A lower bound worked in full for H₃GeNH, (3e, 3o)

The model geometry is Cs, with these bond lengths in Å: Ge–N 1.87; N–H1 1.03; Ge–H2, Ge–H4 1.54; Ge–H3 1.54. Angles: H3–Ge–N 115°, H2–Ge–N 106°, H1–N–Ge 112°. Dihedrals: H2–Ge–N–H1 122°, H3–Ge–N–H1 0°. H is the Coulomb Hamiltonian of 3 electrons in the 3 natural orbitals of a ²A″ CASSCF/cc-pVDZ solution, with 20 inner orbitals (15 a′, 5 a″) kept full.

Orbitals (Cs labels; main atomic weights):
1 (a′): σ(N–H1); N 2p 54%, H1 1s 38%
2 (a″): N 2p
3 (a′): σ*(N–H1); H1 1s 57%, N 2p 28%

With E_pq = Σ_σ a†_pσ a_qσ, and leaving out the constant energy of the nuclei and inner orbitals, H = Σ h_pq E_pq + ½ Σ (pq|rs)(E_pq E_rs − δ_qr E_ps). The integrals below, rounded to whole millihartrees (mEh), define this finite model, whose lower bounds say nothing about the continuum. Those not related to them by permutation symmetry are zero.
h₁₁ = −1961, h₂₂ = −1538, h₃₃ = −1055, h₁₃ = 172
(11|11) = 719, (22|22) = 646, (33|33) = 753, (11|22) = 542, (11|33) = 708, (22|33) = 544
(12|12) = 34, (13|13) = 187, (23|23) = 26
(11|13) = −42, (12|23) = −24, (13|22) = −141, (13|33) = −25

Enclose its lowest doublet energy E by a trial state and a certificate short enough to check.

Energy bounds are rounded outwards (lower ones down, upper ones up), and floors on eigenvalues and the certificate's constant are rounded down. Gaps come from the printed energies.

The determinant Φ with occupations |210⟩ has E₀ = 2h₁₁ + h₂₂ + (11|11) + 2(11|22) − (12|12) = −3691. These orthogonal functions have its spin:
E₃₁²Φ/2, with coupling to Φ (13|13) = 187, lies −2h₁₁ + 2h₃₃ − (11|11) + (33|33) − 2(11|22) + 2(22|33) + (12|12) − (23|23) = 1858 above it
E₃₂E₂₁Φ, with squared norm 2 and coupling to Φ h₁₃ + (11|13) + (12|23) + (13|22) = −35
On Φ and these, H − E₀ has the lower triangle [0; 187, 1858; −35, 54, 1693]. The coefficients 1, −0.1, 0.02 give E ≤ −3691 − 19.7588/1.0108 ≤ −3710.54. Full CI, which is numerically exact, gives E ≤ −3710.939, so the correlation energy E₀ − E is 19.939 mEh.

On 3 electrons, H is a sum over pairs of K = (h + h′)/2 + v, where h and h′ act on the pair's two electrons and v is their repulsion. A doublet has on average 1.5 singlet and 1.5 triplet pairs. Each costs at least K's lowest eigenvalue for its spin (the D condition). The normalized pair 11 has 2×(−1961)/2 + 719 = −1242.0, and 12 has (−1961 − 1538)/2 + 542 ± 34. Here are K's blocks, as rounded lower triangles, each with a floor on its eigenvalues that was proved by exact elimination.
Singlet 11, 13, 22, 33: [−1242.0; 62.2, −613.0; 34.0, −33.9, −892.0; 187.0, 86.3, 26.0, −302.0] ≥ −1283.4
Singlet 12, 23: [−1173.5; −79.0, −726.5] ≥ −1187.1
Triplet 12, 23: [−1241.5; 31.0, −778.5] ≥ −1243.6
Triplet 13: −987.0
So E ≥ −1.5×1283.4 − 1.5×1243.6 = −3790.5, a gap of 399% of the correlation energy.

Holes give the Q condition. The full shell has the Fock elements F₁₁ = −1961 + 719 + 2×542 − 34 + 2×708 − 187 = 1037, F₂₂ = −1538 + 646 + 2×542 − 34 + 2×544 − 26 = 1220, F₃₃ = −1055 + 753 + 2×708 − 187 + 2×544 − 26 = 1989 and F₁₃ = −153, and the energy tr(h + F) = −308. Its 3 holes have −F for h and the same repulsion, and form 1.5 singlet and 1.5 triplet pairs.
Singlet 11, 13, 22, 33: [−318.0; 48.8, −618.0; 34.0, −33.9, −574.0; 187.0, 72.8, 26.0, −1236.0] ≥ −1279.3
Singlet 12, 23: [−552.5; −88.5, −1034.5] ≥ −1050.3
Triplet 12, 23: [−620.5; 40.5, −1086.5] ≥ −1090.0
Triplet 13: −992.0
So E ≥ −308 − 1.5×1279.3 − 1.5×1090.0 ≥ −3862.0, a gap of 758%.

Subtracting squares first does better. Let γ_pq = ⟨E_pq⟩ and Γ_pq,rs = Σ_στ ⟨a†_pσ a†_qτ a_sτ a_rσ⟩ = Γ_qp,sr = Γ_rs,pq in a real state, so that ⟨H⟩ = Σ h_pq γ_pq + ½ Σ (pr|qs) Γ_pq,rs. ‖B‖² is ⟨B†B⟩ summed over any spin components, P†_pq = a†_p↑a†_q↓ + a†_q↑a†_p↓ (one term if p = q), and σ_pq = a†_p σ a_q with Pauli's matrices.
s₁ = ‖P†₁₃ + 0.24P†₁₁ + 0.03P†₃₃‖² = 2.0585 − 1.0576γ₁₁ − 1.0009γ₃₃ − 0.54γ₁₃ + 0.0288Γ₁₁,₁₁ + Γ₁₃,₁₃ + Γ₁₃,₃₁ + 0.00045Γ₃₃,₃₃ + 0.48Γ₁₁,₁₃ + 0.0072Γ₁₁,₃₃ + 0.06Γ₁₃,₃₃
s₂ = ‖σ₁₃ − 0.1σ₃₁ + 0.05σ₂₂‖² = 0.03γ₁₁ + 0.0075γ₂₂ + 3γ₃₃ − 2.02Γ₁₃,₁₃ − 1.01Γ₁₃,₃₁ − 0.0075Γ₂₂,₂₂ + 0.6Γ₁₁,₃₃ − 0.18Γ₁₂,₂₃ − 0.09Γ₁₂,₃₂
s₃ = ‖P†₂₂ + 0.21P†₁₁‖² = 1.0441 − 0.0441γ₁₁ − γ₂₂ + 0.02205Γ₁₁,₁₁ + 0.5Γ₂₂,₂₂ + 0.21Γ₁₁,₂₂

In ⟨H⟩ − 312.2s₁ − 284.8s₂ − 140.9s₃, these coefficients change:
constant: −2.0585×312.2 − 1.0441×140.9 ≥ −789.78
γ₁₁: −1961 + 1.0576×312.2 − 0.03×284.8 + 0.0441×140.9 ≈ −1633.15
γ₂₂: −1538 − 0.0075×284.8 + 140.9 ≈ −1399.24
γ₃₃: −1055 + 1.0009×312.2 − 3×284.8 ≈ −1596.92
γ₁₃: 344 + 0.54×312.2 ≈ 512.59
Γ₁₁,₁₁: 359.5 − 0.0288×312.2 − 0.02205×140.9 ≈ 347.4
Γ₁₃,₁₃: 708 − 312.2 + 2.02×284.8 ≈ 971.1
Γ₁₃,₃₁: 187 − 312.2 + 1.01×284.8 ≈ 162.45
Γ₂₂,₂₂: 323 + 0.0075×284.8 − 0.5×140.9 ≈ 254.69
Γ₃₃,₃₃: 376.5 − 0.00045×312.2 ≈ 376.36
Γ₁₁,₁₃: −84 − 0.48×312.2 ≈ −233.86
Γ₁₁,₂₂: 34 − 0.21×140.9 ≈ 4.41
Γ₁₁,₃₃: 187 − 0.0072×312.2 − 0.6×284.8 ≈ 13.87
Γ₁₂,₂₃: −48 + 0.18×284.8 ≈ 3.26
Γ₁₂,₃₂: −282 + 0.09×284.8 ≈ −256.37
Γ₁₃,₃₃: −50 − 0.06×312.2 ≈ −68.73
Sharing each, unrounded, among its equal moments gives new integrals, and a new K.
Singlet 11, 13, 22, 33: [−938.34; 15.87, −481.49; 4.41, −33.94, −889.86; 13.87, 132.63, 26.00, −844.20] ≥ −940.39
Singlet 12, 23: [−940.19; 1.60, −928.08] ≥ −940.40
Triplet 12, 23: [−1008.19; 1.67, −980.08] ≥ −1008.30
Triplet 13: at least −806.39
So E ≥ −789.78 − 1.5×940.40 − 1.5×1008.30 = −3712.83, a gap of 9.5%, and with the short trial state −3712.83 ≤ E ≤ −3710.54.

What each square buys, with the weights optimized afresh each time:
square | E ≥ with those up to it | E ≥ with all but it
s₁ | −3734.8 | −3779.2
s₂ | −3726.9 | −3730.3
s₃ | −3712.8 | −3726.9

A semidefinite program over all squares of aa, a†a† and a†a (DQG) certifies −3711.376 (a gap of 2.2%, in 0.01 s). Adding T1 and T2′, the sums of two squares of cubic operators whose three-electron terms cancel, gives −3710.940 (exact but for rounding).